A Delsarte–Yudin test of the roots of E₆ as a ground state of 1/r⁶ on S⁵

N = 72 classical particles lie on the unit sphere in ℝ⁶, and r is the chord between two. The energy E sums 1/r⁶ over all 2556 pairs, and E₀ is its minimum. The candidate is the roots of E₆, normalized.

Bounds are rounded outwards (lower ones down, upper ones up). Unlike other decimals, differences from a bound (also as percentages) use its printed value.

The Coxeter number is 12, so there are 6 × 12 roots. Each has its negative, 2 × 12 − 4 = 20 roots at 60°, as many at 120°, and the rest at 90°.

With t = x·y = 1 − r²/2, a pair has f(t) = 1/(2 − 2t)³. The zonal polynomials of S⁵ are P₁ = t, P₂ = (6t² − 1)/5, P₃ = (8t³ − 3t)/5, P₄ = (80t⁴ − 48t² + 3)/35, P₅ = (24t⁵ − 20t³ + 3t)/7, P₆ = (112t⁶ − 120t⁴ + 30t² − 1)/21, … Decimals are calculated from unrounded values, and then rounded.
t | partners n | f | P₂ | P₃ | P₄ | P₅
−1 | 1 | 1/64 | 1 | −1 | 1 | −1
−1/2 | 20 | 1/27 | 1/10 | 1/10 | −4/35 | 1/28
0 | 30 | 1/8 | −1/5 | 0 | 3/35 | 0
1/2 | 20 | 1 | 1/10 | −1/10 | −4/35 | −1/28
So E/N = ½ Σ n f = 42347/3456. The candidate's structure factors S_k = 1 + Σ n P_k are S₁ = 0, S₂ = 0, S₃ = 0, S₄ = 0, S₅ = 0, S₆ = 2, so it's a 5-design. Any configuration's S_k are sums of squares, and for h = Σ c_k P_k,
2E/N = 72c₀ − h(1) + Σ n (f − h) + Σ_(k≥1) c_k S_k.
A bound needs h ≤ f and c₁, c₂, … ≥ 0.

Interpolating f at its own −1, −1/2, −1/2, 0, 0, 1/2, 1/2 gives Newton coefficients 1/64, 37/864, 1/16, 61/432, 107/432, 247/216, 145/36, and h = 5651/10368 + (139/72) P₁ + (35185/10368) P₂ + (1325/324) P₃ + (55/16) P₄ + (679/324) P₅ + (145/192) P₆. It proves E₀/N ≥ 11.497, and misses the candidate by (c₆S₆)/2 ≈ 0.76.

In an ideal 5-design, the 71 partners would have Σt = −1, Σt² = 11, Σt³ = −1, Σt⁴ = 7/2, Σt⁵ = −1. Gauss quadrature puts them at the roots of 24t³ + 8t² − 7t − 1, that is at −0.6743, −0.131, 0.4719, with weights 11.17, 36, 23.83. Let h touch f nearby. The divided differences of f at −2/3, −2/3, −2/15, −2/15, 7/15, 7/15 are
order 0: 27/1000, 27/1000, 3375/39304, 3375/39304, 3375/4096, 3375/4096
order 1: 243/5000, 108459/982600, 151875/668168, 1.23018, 151875/32768
order 2: 0.115837, 0.219227, 1.67146, 5.67447
order 3: 0.193857, 1.28138, 6.67168
order 4: 0.95958, 4.75615
order 5: 3.34991
Newton's products expand as
t + 2/3 = 2/3 + P₁
(t + 2/3)² = 11/18 + (4/3) P₁ + (5/6) P₂
(t + 2/3)²(t + 2/15) = 41/135 + (359/360) P₁ + (11/9) P₂ + (5/8) P₃
(t + 2/3)²(t + 2/15)² = 6697/32400 + (167/225) P₁ + (319/270) P₂ + P₃ + (7/16) P₄
(t + 2/3)²(t + 2/15)²(t − 7/15) = 13241/486000 + (25223/162000) P₁ + (1487/4050) P₂ + (407/720) P₃ + (119/240) P₄ + (7/24) P₅
So h = 0.478675 + 1.63016 P₁ + 2.69715 P₂ + 2.97437 P₃ + 2.08082 P₄ + 0.977058 P₅. The slack f − h = (729/2736816128)(t + 2/3)²(t + 2/15)²(t − 7/15)²(16143547 − 28257414t + 12576267t²)/(1 − t)³ is nonnegative on [−1, 1). Hence E₀/N ≥ (72c₀ − h(1))/2 ≈ (72 × 0.478675 − 10.8382)/2, and
11.813 ≤ E₀/N ≤ 12.254.

These bounds differ by 0.441, which is 3.6% of the upper bound. Of the slack, 38.7% comes from t = −1, 20.9% from t = −1/2, 25.2% from t = 0 and 15.2% from t = 1/2. The best of 100 numerical descents stops 0.0086 per particle above the candidate, so its optimality is left open here.

Lower degrees give 4.2 (degree 1, contacts at −0.014), 6.1 (degree 2, contacts at −1, 0.143), 9.5 (degree 3, contacts at −0.433, 0.356) and 10.8 (degree 4, contacts at −1, −0.297, 0.422).